Bounding an observable with 2-RDM conditions: 6 electrons in 6 orbitals of [H₃C···H···CN]⁺ with H1 1.31 Å from C2 and 1.29 Å from C6

The reacting complex [H₃C···H···CN]⁺, with H1 1.31 Å from C2 and 1.29 Å from C6, in a straight line. Its heavy atoms lie along y. Bond lengths in Å: C6–N 1.14. We keep 6 electrons in 6 localized RHF/cc-pVDZ orbitals, and freeze the other 16. Filled in the mean field: 1 = σ(C2–H1–C6), 2 = πx(C6–N), 3 = πz(C6–N). Empty: 4 = πx*(C6–N), 5 = πz*(C6–N), 6 = σ*(H1–C6).

H = Σ h_pq E_pq + ½ Σ (pq|rs)(E_pq E_rs − δ_qr E_ps), where E_pq = a_p†a_q + b_p†b_q, and a and b annihilate up and down electrons. Our bounds are for this finite model, defined by these rounded integrals, with h_pq = h_qp, (pq|rs) = (qp|rs) = (rs|pq) and all others zero. All energies are in millihartree.
h11 = −2937, h22 = −2885, h33 = −2885, h44 = −2525, h55 = −2525, h66 = −2376, h16 = 258, h24 = −97, h35 = −97
(11|11) = 607, (11|22) = 329, (11|33) = 329, (11|44) = 351, (11|55) = 351, (11|66) = 622, (22|22) = 539, (22|33) = 496, (22|44) = 537, (22|55) = 498, (22|66) = 392, (33|33) = 539, (33|44) = 498, (33|55) = 537, (33|66) = 392, (44|44) = 563, (44|55) = 519, (44|66) = 417, (55|55) = 563, (55|66) = 417, (66|66) = 692
(12|12) = 13, (13|13) = 13, (14|14) = 22, (15|15) = 22, (16|16) = 159, (23|23) = 22, (24|24) = 157, (25|25) = 15, (26|26) = 15, (34|34) = 15, (35|35) = 157, (36|36) = 15, (45|45) = 22, (46|46) = 26, (56|56) = 26
(11|16) = 41, (11|24) = 95, (11|35) = 95, (22|16) = −81, (22|24) = −28, (22|35) = −25, (33|16) = −81, (33|24) = −25, (33|35) = −28, (44|16) = −88, (44|24) = −36, (44|35) = −32, (55|16) = −88, (55|24) = −32, (55|35) = −36, (66|16) = 1, (66|24) = 114, (66|35) = 114
(12|14) = 17, (12|26) = −13, (12|46) = −17, (13|15) = 17, (13|36) = −13, (13|56) = −17, (14|26) = −16, (14|46) = −22, (15|36) = −16, (15|56) = −22, (16|24) = −33, (16|35) = −33, (23|25) = −1, (23|34) = −1, (23|45) = 20, (24|35) = 126, (25|34) = 15, (25|45) = −2, (26|46) = 19, (34|45) = −2, (36|56) = 19

We want two-sided bounds on A = n4 + n5 + n6, the number of electrons excited into πx*(C6–N), πz*(C6–N) and σ*(H1–C6), in the lowest singlet. Which conditions matter for it? The variational 2-RDM (two-electron reduced density matrix) lower bound, or bootstrap, is a semidefinite program. Its unknowns are the one- and two-body moments (expectation values), and it minimizes ⟨H⟩ under conditions that the true state meets. The moments that it finds, the minimizer, need not be those of any state. They can be taken real, and averaged over spin rotations and the changes of orbitals' signs that leave H unchanged. We start with the sum rules ⟨N⟩ = 6, ⟨E_pq N⟩ = 6⟨E_pq⟩ and ⟨S²⟩ = 0, and with ⟨O†O⟩ ≥ 0 for every O that removes two electrons (the P condition), adds two (Q) or moves one (G). To bound A, we minimize ⟨A⟩ or ⟨−A⟩ instead, with the ceiling ⟨H⟩ ≤ −11309.07, which is just above the energy of CI with a fixed number of electrons in each group of orbitals (2 in {1,6}, 2 in {2,4}, 2 in {3,5}). We build several such CI states with the help of the exact eigenvector, and pick one with a small error. At each step we try further conditions, going on to larger ones, up to a limit, if none gains much. We shortlist them by their results, and from that list keep the cheapest that narrows the range at least nine tenths as much as the best. Tables also give the gain in the energy bound.

For orbital 1, say, α1 = a1†a1, β1 = b1†b1, α1′ = 1 − α1, n1 = E11, m1 = 2 − n1, S1 is its spin, and z1, s1 and d1 project on zero, single and double occupation. A configuration lists the number of electrons in each orbital. We compare with a trial state, here the lowest singlet eigenvector, at −11310.080. Its main configurations, with their weights rounded down, are 222000 92.4%, 211110 2.3%, 202200 1.8%, 220020 1.8%, 022002 0.79%, 200220 0.18%. Numbers are computed in floating point unless they are called proved. Proved bounds are rounded outwards. Unproved energies and gains can be off by 1 in their last digit, as we round them so that they add up. Working uses the printed numbers, an expectation value given without working uses the unrounded moments, and a 0 may be a small number rounded.

The trial state has ⟨A⟩ = 0.1557. Adding λA to H, made Hermitian, would change its energy by λ⟨A⟩ − ½χλ² to second order, with χ = 0.527 per hartree. So actual states with a small extra energy g can shift ⟨A⟩ by about √(2χg). P, Q and G bound the energy by −11316.723, which is g = 7.653 below the ceiling, and that suggests a range of ±0.0898. Diagonalizing H + λA for all λ shows that actual singlet states within that g shift it by −0.0758 and +0.1048 at most.

Step 1. The range is 0.0909 to 0.2834, a width of 0.1925. We always look at the end that is further from the trial state's value. Here that is the upper end, the minimizer of ⟨−A⟩. We show a few of the moments, rounded, in units of 10⁻⁴. We mostly pick ones that differ a lot from the trial state's, or that A or a test below depends on.
moment | meaning | trial state | minimizer
m2 | holes in πx(C6–N) | 676 | 1252
n4 | electrons in πx*(C6–N) | 677 | 1251
n5 | electrons in πz*(C6–N) | 677 | 1251
n6 | electrons in σ*(H1–C6) | 203 | 333
z1 | σ(C2–H1–C6) empty | 87 | 159
m1n6 | holes in σ(C2–H1–C6) times electrons in σ*(H1–C6) | 372 | 650
E42E53 | electrons from πx(C6–N) to πx*(C6–N) and from πz(C6–N) to πz*(C6–N) | −2905 | −3756
Against the trial state, the minimizer changes the terms of H that move no electrons by +60.96. Among the others, it saves most on moving two electrons from πx(C6–N) and πz(C6–N) to πx*(C6–N) and πz*(C6–N) (−22.07), then a pair from πx(C6–N) to πx*(C6–N) (−18.27), then a pair from πz(C6–N) to πz*(C6–N) (−18.27).
With K = n4 + n5 + n6 electrons excited, ⟨K(K − 1)⟩/⟨K⟩ would be 1 for double excitations alone. It is 1.14 in the trial state and 1.34 in the minimizer, whose excitations come in larger bunches.

To find the numbered tests, we scan thousands of simple inequalities at the minimizer, and pick a few that it breaks, favouring short ones with a large estimated gain.

(1) The spin of σ(C2–H1–C6) can't pair fully with πx(C6–N) and πz(C6–N) at once. They have spin j ≤ 1, and its product with a spin ½ is at least −(j + 1)/2. So S1·(S2 + S3) ≥ −s1.
⟨s1 + S1·S2 + S1·S3⟩ = 12 + (−15) + (−15) = −18, which is impossible. The trial state gives 8.4.

Erdahl's T2 condition is ⟨O†O + OO†⟩ ≥ 0 for any sum O of products of a creator followed by two annihilators. The three-body terms cancel.
(2) This tests the amplitude for moving two electrons from σ(C2–H1–C6) and πx*(C6–N) to πx(C6–N) and σ*(H1–C6) with the T2 operators u = b1†a1a6, v = b2†a1a4 and w = b3†a1a5, writing (u,v) for ⟨u†v + vu†⟩.
(u,u) = ⟨α1β1′α6 + α1′β1α6′⟩ = ⟨½ m1 − z1 + ⅔ S1·S6⟩ = ½(330) − 159 + ⅔(0) = 6
(v,v) = ⟨α1β2′α4 + α1′β2α4′⟩ = ⟨½ m1 − ¼ m1m2 − ¼ m1n4 + ¼ m2n4 + ⅓ S1·S2 + ⅓ S1·S4 + ⅓ S2·S4⟩ = ½(330) − ¼(196) − ¼(194) + ¼(2118) + ⅓(−15) + ⅓(11) + ⅓(−205) ≈ 527
(w,w) = ⟨α1β3′α5 + α1′β3α5′⟩ = ⟨½ m1 − ¼ m1m3 − ¼ m1n5 + ¼ m3n5 + ⅓ S1·S3 + ⅓ S1·S5 + ⅓ S3·S5⟩ = ½(330) − ¼(196) − ¼(194) + ¼(2118) + ⅓(−15) + ⅓(11) + ⅓(−205) ≈ 527
(u,v) = ⟨−a6†b2†b1a4⟩ = ⟨−⅓ E21E64 − ⅙ E61E24⟩ = −⅓(503) − ⅙(−275) ≈ −122
(u,w) = ⟨−a6†b3†b1a5⟩ = ⟨−⅓ E31E65 − ⅙ E61E35⟩ = −⅓(503) − ⅙(−275) ≈ −122
(v,w) = ⟨−a5†b2†b3a4⟩ = ⟨−⅓ E23E54 − ⅙ E53E24⟩ = −⅓(−1393) − ⅙(1467) ≈ 220
For O = 6u + v + w, (O,O) = 36(6) + 527 + 527 + 12(−122) + 12(−122) + 2(220) = −1218, which is impossible. The trial state gives 104.

(3) An odd number of electrons in σ(C2–H1–C6), πx*(C6–N) and σ*(H1–C6) leaves a net spin. With Y = m1 − n4 − n6 + 1 and T = S1 − S4 − S6, Y + 2Tz is odd, so its square is at least 1, and averaging over rotations gives 3Y² + 4T² ≥ 3.
⟨Y²⟩ = ⟨1 + 3 m1 − n4 − n6 + 2 z1 + 2 d4 + 2 d6 − 2 m1n4 − 2 m1n6 + 2 n4n6⟩ = 10000 + 3(330) − 1251 − 333 + 2(159) + 2(438) + 2(161) − 2(194) − 2(650) + 2(139) = 9512
⟨T²⟩ = ⟨¾ s1 + ¾ s4 + ¾ s6 − 2 S1·S4 − 2 S1·S6 + 2 S4·S6⟩ = ¾(12) + ¾(375) + ¾(10) − 2(11) − 2(0) + 2(−12) ≈ 252
⟨3Y² + 4T² − 3⟩ = 3(9512) + 4(252) − 30000 = −456, which is impossible. The trial state gives 120.

Braces limit O to some orbitals. Three sets in braces give the orbitals for each of O's three factors. Doublet or quartet limits O to that spin. We can ask that a few orbitals have a positive reduced density matrix, with only the electron numbers and spins that the other orbitals can complete. Its higher moments are new unknowns, shared with any other condition on those orbitals. A triangle inequality says that the probabilities of an occupation pattern on three spin orbitals and of its opposite have a nonnegative sum. The Brillouin conditions are ⟨[H, E_pq]⟩ = 0, which holds in any eigenstate.
A condition's cost is its number of Lagrange multipliers: one for an equation or inequality, and r(r + 1)/2 for each spin block with r rows, which makes 2034 for P, Q and G.
To search for good orbitals for a type of condition, we estimate the gains of many choices for the end that we look at, solve with up to three of the most promising, and list the best for that end. Other candidates may just take the orbitals of a numbered test. In all we solve with 16 conditions, and list 10.
condition | cost | energy gain | least ⟨A⟩ | greatest ⟨A⟩ | width
(3) alone | 1 | 0.054 | 0.0909 | 0.2827 | 0.1918
(2) alone | 1 | 1.475 | 0.0964 | 0.2698 | 0.1734
(1) alone | 1 | 0.070 | 0.0909 | 0.2827 | 0.1918
Brillouin conditions | 15 | 0.000 | 0.0909 | 0.2834 | 0.1925
(3) for every choice of orbitals | 60 | 0.128 | 0.0910 | 0.2815 | 0.1905
quartet T2 on {1,2}†{1,4,6}{2,4,6} | 78 | 0.710 | 0.0941 | 0.2778 | 0.1837
density matrix of {3,4,5} | 105 | 0.269 | 0.0912 | 0.2789 | 0.1877
quartet T2 on {1,3,5,6} | 300 | 1.334 | 0.0964 | 0.2721 | 0.1757
density matrices of {2,3,4}, {2,4,5} and {3,4,5} | 315 | 0.443 | 0.0915 | 0.2770 | 0.1855
all triangle inequalities | 440 | 0.128 | 0.0910 | 0.2815 | 0.1905
The Brillouin conditions close 0% of the energy gap, and 0% of the range. We keep (2) alone.

Step 2. We look at the upper end, the minimizer of ⟨−A⟩.
moment | meaning | trial state | minimizer
m2 | holes in πx(C6–N) | 676 | 1202
n4 | electrons in πx*(C6–N) | 677 | 1202
n5 | electrons in πz*(C6–N) | 677 | 1202
n6 | electrons in σ*(H1–C6) | 203 | 295
z3 | πz(C6–N) empty | 213 | 417
⟨K(K − 1)⟩/⟨K⟩ is 1.38, against 1.14 in the trial state.

(4) The spin of πx*(C6–N) can couple to πz(C6–N) only while that holds one electron, and S3·S4 is −¾ in a singlet and ¼ in a triplet. So S3·S4 ≤ ¼ s3.
⟨¼ s3 − S3·S4⟩ = ¼(368) − 129 = −37, which is impossible. The trial state gives 10.3.

(5) This tests a diagonal element of T2 on πz(C6–N), πx*(C6–N) and πz*(C6–N), with u = E43a5.
(u,u) = ⟨n5 + ½ m3n4 − ½ m3n5 − ½ n4n5 − 2 S3·S4⟩ = 1202 + ½(546) − ½(2033) − ½(625) − 2(129) = −112, which is impossible. The trial state gives 35.

T1 is like T2, but for products of three annihilators.
We solve with 27 conditions, and list 10. From a long list like this one we also drop some at random, but never the best of all for that end.
condition | cost | energy gain | least ⟨A⟩ | greatest ⟨A⟩ | width
(4) alone | 1 | 0.015 | 0.0964 | 0.2690 | 0.1726
Brillouin conditions | 15 | 0.001 | 0.0964 | 0.2698 | 0.1734
density matrix of {3,4} | 15 | 0.023 | 0.0964 | 0.2687 | 0.1723
(5) for every choice of orbitals | 120 | 0.070 | 0.0964 | 0.2670 | 0.1706
T1 on {1,6}{1,4,5}{4,5,6} | 181 | 0.911 | 0.1002 | 0.2600 | 0.1598
T2 on {3,4,5} | 423 | 0.132 | 0.0966 | 0.2672 | 0.1706
density matrix of {2,3,4,5} | 860 | 1.968 | 0.1017 | 0.2364 | 0.1347
T1 on {2,3,4,5,6} | 875 | 1.028 | 0.1000 | 0.2535 | 0.1535
T1 on {1,2,3}{1,4,5,6}{1,4,5,6} | 1110 | 2.337 | 0.1064 | 0.2384 | 0.1320
T2 on {2,3,4,5}†{4,5}{2,3,4,5} | 1386 | 0.670 | 0.0979 | 0.2578 | 0.1599
We keep the density matrix of {2,3,4,5}.

Step 3. We look at the upper end, the minimizer of ⟨−A⟩.
moment | meaning | trial state | minimizer
d6 | σ*(H1–C6) doubly occupied | 86 | 142
m2 | holes in πx(C6–N) | 676 | 1038
n4 | electrons in πx*(C6–N) | 677 | 1039
n5 | electrons in πz*(C6–N) | 677 | 1039
n6 | electrons in σ*(H1–C6) | 203 | 286
⟨K(K − 1)⟩/⟨K⟩ is 1.36, against 1.14 in the trial state.

(6) This tests the amplitude for moving two electrons from σ(C2–H1–C6) and πx*(C6–N) to πx(C6–N) and σ*(H1–C6) with the T2 operators u = b6†a1a6, v = b4†a2a6 and w = b5†a3a6.
(u,u) = ⟨α1α6β6′ + α1′α6′β6⟩ = ⟨½ n6 − d6 + ⅔ S1·S6⟩ = 1
(v,v) = ⟨α2β4′α6 + α2′β4α6′⟩ = ⟨½ n6 + ¼ m2n4 − ¼ m2n6 − ¼ n4n6 + ⅓ S2·S4 + ⅓ S2·S6 + ⅓ S4·S6⟩ = 450
(w,w) = ⟨α3β5′α6 + α3′β5α6′⟩ = ⟨½ n6 + ¼ m3n5 − ¼ m3n6 − ¼ n5n6 + ⅓ S3·S5 + ⅓ S3·S6 + ⅓ S5·S6⟩ = 450
(u,v) = ⟨−a2†b6†b4a1⟩ = ⟨−⅓ E21E64 − ⅙ E61E24⟩ = −89
(u,w) = ⟨−a3†b6†b5a1⟩ = ⟨−⅓ E31E65 − ⅙ E61E35⟩ = −89
(v,w) = ⟨−a2†b5†b4a3⟩ = ⟨−⅓ E23E54 − ⅙ E53E24⟩ = 162
For O = 9u + v + w, (O,O) = 81(1) + 450 + 450 + 18(−89) + 18(−89) + 2(162) = −1899, which is impossible. The trial state gives 177.

(7) This tests the amplitude for moving a pair from σ(C2–H1–C6) to πx(C6–N) with the T1 operators u = a1b1a6, v = a2b2a6 and w = a3b3a6.
(u,u) = ⟨α1β1α6 + α1′β1′α6′⟩ = ⟨½ n6 + z1 − ½ m1n6⟩ = ½(286) + 118 − ½(545) = −11.5, which is already impossible
(v,v) = ⟨α2β2α6 + α2′β2′α6′⟩ = ⟨½ n6 + z2 − ½ m2n6⟩ = ½(286) + 346 − ½(128) = 425
(w,w) = ⟨α3β3α6 + α3′β3′α6′⟩ = ⟨½ n6 + z3 − ½ m3n6⟩ = ½(286) + 346 − ½(128) = 425
(u,v) = ⟨a2†b2†b1a1⟩ = ⟨½ E21²⟩ = ½(129) = 64.5
(u,w) = ⟨a3†b3†b1a1⟩ = ⟨½ E31²⟩ = ½(129) = 64.5
(v,w) = ⟨a3†b3†b2a2⟩ = ⟨½ E32²⟩ = ½(118) = 59
For O = 11u − v − w, (O,O) = 121(−11.5) + 425 + 425 − 22(64.5) − 22(64.5) + 2(59) = −3261.5, which is impossible. The trial state gives 127.

We solve with 28 conditions, and list 10.
condition | cost | energy gain | least ⟨A⟩ | greatest ⟨A⟩ | width
(7) alone | 1 | 1.089 | 0.1080 | 0.2245 | 0.1165
(6) alone | 1 | 0.362 | 0.1040 | 0.2337 | 0.1297
Brillouin conditions | 15 | 0.000 | 0.1017 | 0.2364 | 0.1347
T2 on {4,5,6}†{6}{1,2,3} | 216 | 0.592 | 0.1053 | 0.2307 | 0.1254
T1 on {1,2,3,6} | 220 | 1.161 | 0.1084 | 0.2232 | 0.1148
density matrix of {1,3,5,6} | 860 | 0.942 | 0.1071 | 0.2255 | 0.1184
density matrix of {1,2,3,6} | 860 | 1.277 | 0.1089 | 0.2216 | 0.1127
T1 on {1,2,3,5,6} | 875 | 1.278 | 0.1089 | 0.2216 | 0.1127
T1 on {1,2,3,4,6} | 875 | 1.278 | 0.1089 | 0.2216 | 0.1127
all of T1 | 2695 | 1.707 | 0.1115 | 0.2152 | 0.1037
We keep all of T1.

In one more step we solve with 15 conditions, but the one that we would keep narrows the range by only 6%. We stop without it.

T2′ extends T2 by letting each of its two squares add its own single annihilators, on any of the same orbitals, to O.
For comparison, we add whole conditions to P, Q and G in place of ours.
condition | cost | energy gap | width | width with the Brillouin conditions too
all of T1 | 2695 | 2.493 | 0.1255 | 0.1255
all of T2′ | 30201 | 0.866 | 0.0908 | 0.0908

For the conditions that we kept, the Lagrange multipliers write A and −A as constants plus terms with nonnegative expectation values (sum-of-squares certificates, too long to print). Rounding them and the trial state, checking in exact arithmetic and rounding the result outwards proves 0.1115 ≤ ⟨A⟩ ≤ 0.2152.